Sum-rule bounds on the polarizability of GaAl

GaAl has a bond of 3.05 Å, with z pointing from Ga to Al. Ĥ is the Coulomb Hamiltonian of 6 electrons (38 more are frozen) in 6 orbitals: 10σ² 11σ² 12σ² of Hartree–Fock (RHF) in aug-cc-pVDZ, and the 3 virtual combinations spanning their coupled response to an electric field along z. Its rounded integrals define a finite-basis problem, not the continuum one. Energies are in Eh, with totals counted from E(RHF) = −2165.071 Eh. The Fock levels are 10σ −0.465 (69% on Ga), 11σ −0.364 (63% on Al), 12σ −0.190 (55% on Ga), v₁ 0.078, v₂ 0.197 and v₃ 0.392. Percentages are uncertified weights of orbitals on atoms and, below, of vectors in excitations i → a of the RHF determinant (only the largest are listed).

ψ is the lowest of 175 ¹A₁ states (in C₂v). An excited state n, at ω above it, has strength s = |⟨n|Z|ψ⟩|², where Z sums the electrons' coordinates. Bound α_zz = 2Σs/ω in atomic units, from the sums m_k = Σsωᵏ, which are expectation values in ψ, and a sharp floor under ω. Bounds are rounded outwards. Widths are taken from the printed bounds; other table entries, intermediate steps and diagnostics use unrounded values.

Z takes ψ into 174 excited ¹A₁ states, as 92% 12σ → v₁. The lowest (93% 12σ → v₁) has ω ≥ Δ = 0.136. Both ψ and Δ come from an untimed diagonalization, and are then verified. The sums are m₀ = 17.8718, m₁ = 2.65720, m₂ = 0.468062 and m₃ = 0.123027. Putting every ω at Δ gives Unsöld's α_zz ≤ 2m₀/Δ = 35.744/0.136 ≈ 263. The mean is a₁ = m₁/m₀ = 0.14868, so by convexity α_zz ≥ 35.744/0.14868 ≈ 240. With the variance b₁² = m₂/m₀ − a₁² ≈ 0.004084, the worst case is a 2×2 matrix with elements a₁, b₁ and a* that has one level at Δ. That needs a* = 0.136 + 0.004084/(0.14868 − 0.136) ≈ 0.458, so α_zz ≤ 35.744/(0.14868 − 0.004084/0.4580) ≈ 256. From m₃ the true element is a₂ ≈ 0.5834, and 35.744/(0.14868 − 0.004084/0.5834) ≈ 252.2 is a lower bound again. In general the sums through m_2k fix k Lanczos steps, and α_zz = 2m₀/(a₁ − b₁²/(a₂ − b₂²/…)). As the derivatives of 1/ω alternate in sign, this is too low when cut off after a_k (Gauss), and too high when closed by the a* that puts a pole at Δ (Radau):
k | a_k | b_k | a* | α_zz ≥ | ≤ | width/middle
1 | 0.1487 | 0.06391 | 0.4580 | 240 | 256 | 6.5%
2 | 0.5834 | 0.2577 | 0.6654 | 252.2 | 254.9 | 1.1%
3 | 0.9737 | 0.3329 | 0.4954 | 253.94 | 254.53 | 0.23%
4 | 1.038 | 0.4114 | 0.4477 | 254.17 | 254.35 | 0.071%
5 | 1.134 | 0.5137 | 0.5204 | 254.224 | 254.279 | 0.022%

The 5 steps take 0.4 ms. At k = 2, Gauss puts the rounded strengths 17.51 at 0.139 and 0.36 at 0.593, and Radau 17.04 at 0.136, 0.77 at 0.374 and 0.06 at 0.888. The uncertified spectrum's main lines are 17.2 at 0.137 (93% 12σ → v₁), 0.177 at 0.321 (30% 10σ → v₁) and 0.266 at 0.454 (59% 12σ → v₃). Radau's pole at Δ gives 98% of its bound, and the real level 99% of α_zz. The upper side has 25% of the unrounded slack. The oscillator strengths sum to 2m₁ = 5.31, against 6 active electrons.

For comparison, coupled Hartree–Fock with all electrons and all of aug-cc-pVDZ gives α_zz = 235 (uncertified). At a frequency ν < 0.136, 2/ω becomes 1/(ω − ν) + 1/(ω + ν). At k = 5, the ν² coefficient of α_zz lies in [13394, 13426], and α_zz(ν) in:
ν | k = 1 | k = 2 | k = 5
0.041 | [260, 282] | [276.0, 280.0] | [278.95, 279.08]
0.082 | [345, 401] | [384, 399] | [394.50, 395.39]
0.12 | [689, 1145] | [967, 1137] | [1082, 1112]

Changing Ga–Al from 3.05 Å, with new orbitals:
Ga–Al | Δ | m₀ | a₁ | b₁ | α_zz at k = 1 | at k = 5
3.60 Å | 0.120 | 20.46 | 0.1333 | 0.0635 | [306, 331] | [327.65, 327.78]
4.10 Å | 0.107 | 22.36 | 0.1251 | 0.0681 | [357, 399] | [394.55, 394.69]
4.90 Å | 0.092 | 24.82 | 0.1185 | 0.0738 | [418, 496] | [488.72, 489.02]

So α_zz rises at each step from 3.05 Å to 4.90 Å.